The ³U terms of g⁸ with Coulomb repulsion on a sphere: a test of Hund's first rule by pair counting

Eight electrons occupy the 18 states of one l = 4 shell, without spin–orbit coupling. With n_λ the number of pairs of orbital angular momentum λ,
H = 100 n₀ + 17 n₁ + 20 n₂ − 7 n₃ − n₄ − 17 n₅ − 6 n₆ − 18 n₇ + 20 n₈,
scaled and rounded from Coulomb repulsion on a sphere's surface, less its monopole part. Bound E, the lowest of the eight ³U terms, and compare it with the term that Hund's rules pick.

Bounds are rounded outwards (lower ones down, upper ones up), the certificate's collected terms down, and the distance to Hund's term up. Gaps and percentages come from the printed numbers.

Hund's term ⁹G occurs once and contains the determinant with m = 4, 3, 2, 1, 0, −1, −2, −3 up. That has n₁ = 7/3, n₃ = 49/9, n₅ = 77/9 and n₇ = 35/3, so E(⁹G) ≈ −353.89.

Minimizing ⟨H⟩ over mean n_λ ≥ 0, under conditions that every state obeys, bounds E from below. Of the 28 pairs, spin 1 makes Y = n₁ + n₃ + n₅ + n₇ = S(S + 1)/2 + 3·8·6/8 = 19 triplets. L = 15 fixes X = 2 n₁ + 6 n₂ + 12 n₃ + 20 n₄ + 30 n₅ + 42 n₆ + 56 n₇ + 72 n₈ at 240 + 8·6·20 = 1200. So E ≥ −386.7, at n₅ = 121/13, n₆ = 9 and n₇ = 126/13. The squares of the charge and spin multipoles of rank k ≤ 8 can't be negative: G_k = 8 + 2 Σ R_k n_λ ≥ 0 and G′_k = 24 + 2 (Σ_(λ odd) − 3 Σ_(λ even)) R_k n_λ ≥ 0, with the 6j symbol R_k = 9(−1)^λ{4 4 λ; 4 4 k}. With v particles unpaired (the seniority), the quasi-spin Casimir gives n₀ = (8 − v)(12 − v)/36. The levels divide into 3 with v = 6 and 5 with v = 8, so n₀ ≤ 1/3.

Each step imposes the violated condition that raises the bound most. Bounds come from the unrounded minima.
1. G₂ = 8 + (1540 n₀ + 1309 n₁ + 883 n₂ + 334 n₃ − 230 n₄ − 665 n₅ − 791 n₆ − 392 n₇ + 784 n₈)/770 is −14.2 there. Imposing G₂ ≥ 0 gives E ≥ −292.2, at n₃ ≈ 2.66, n₄ ≈ 7.59, n₇ ≈ 16.34 and n₈ ≈ 1.41. In its place, G′₅ (which was −7.8) would give −379.5.
2. G₄ = 8 + (2002 n₀ + 1001 n₁ − 299 n₂ − 949 n₃ − 467 n₄ + 581 n₅ + 721 n₆ − 784 n₇ + 196 n₈)/1001 is −10.6 there. Imposing G₄ ≥ 0 gives E ≥ −254.1, at n₁ ≈ 1.19, n₃ = 388/75, n₆ ≈ 7.33, n₇ = 796/63 and n₈ ≈ 1.67. In its place, G′₃ (which was −15) would give −280.8 and G₅ (which was −0.58) would give −291.1.
3. G₃ = 8 − (770 n₀ + 539 n₁ + 167 n₂ − 191 n₃ − 365 n₄ − 245 n₅ + 119 n₆ + 392 n₇ − 196 n₈)/385 is −5.4 there. Imposing G₃ ≥ 0 gives E ≥ −252.0, at n₁ ≈ 0.204, n₃ ≈ 6.01, n₅ ≈ 1.77, n₆ = 476/75, n₇ ≈ 11.01 and n₈ = 199/75. In its place, G′₄ (which was −6.4) would give −253.8.
4. G′₄ = 24 − (6006 n₀ − 1001 n₁ − 897 n₂ + 949 n₃ − 1401 n₄ − 581 n₅ + 2163 n₆ + 784 n₇ + 588 n₈)/1001 is −4.36 there. Imposing G′₄ ≥ 0 gives E ≥ −251.4, at n₁ ≈ 0.464, n₃ ≈ 4.96, n₄ = 21/22, n₅ ≈ 2.11, n₆ ≈ 5.47, n₇ ≈ 11.47 and n₈ = 193/75.
Now all 16 hold. For a certificate, subtract the conditions with rounded multipliers, collect terms, and give all 28 pairs the lowest coefficient:
H ≥ H − 13.13 G₂ − 4.116 G₄ − 0.3373 G₃ − 0.1374 G′₄ + 12.94 (Y − 19) − 0.02702 (X − 1200)
≥ −357.400 + 67.007 n₀ + 3.783 n₁ + 6.033 n₂ + 3.785 n₃ + 3.789 n₄ + 3.785 n₅ + 3.789 n₆ + 3.786 n₇ + 3.788 n₈
≥ −357.400 + 28·3.783 ≥ −251.5. The unrounded certificate, which isn't printed, proves the stronger −251.4.

The best ³U vector in 19 determinants, with n_λ ≈ 0.02, 1.02, 0.33, 2.76, 1.46, 5.17, 3.40, 10.05, 3.79, gives E ≤ −208.2. Its excess of 43.3 over −251.5 comes from the certificate's terms (multiplier times value in the unrounded state), led by 13.13·1.71 for G₂ (52%), 4.116·3.98 for G₄ (38%), 0.1374·10.2 for G′₄ (3%), 63.224·0.0178 for n₀ (3%) and 0.3373·3.08 for G₃ (2%). The linear program (3 ms) leaves a gap of 30% of 145.7, that vector's distance to ⁹G. For O cubic in the fermion operators, O†O + OO† ≥ 0 has no three-body part. These T1 and T2 conditions (0.1 s) raise the bound to −224.8 (gap 11%).
So 129.0 ≤ E − E(⁹G) ≤ 145.7, with the lower bound from the run with T1 and T2, whose own certificate isn't printed. The ³U terms obey Hund's first rule, as is proved from step 1 on.

Lower and upper bounds on the lowest term of each of these types, measured from ⁹G:
term | how many | linear program | + T1, T2 | at most
³O | 29 | 99.5 | 124.2 | 146.3
³Q | 20 | 100.1 | 125.2 | 148.8
³R | 17 | 100.8 | 126.3 | 148.1
³T | 10 | 101.6 | 127.5 | 143.0
³U | 8 | 102.4 | 129.0 | 145.7
³V | 4 | 103.2 | 130.7 | 154.7
³W | 3 | 104.2 | 132.5 | 143.4
³X | 1 | 105.2 | 134.6 | 146.9
³Y | 1 | 106.6 | 137.2 | 143.5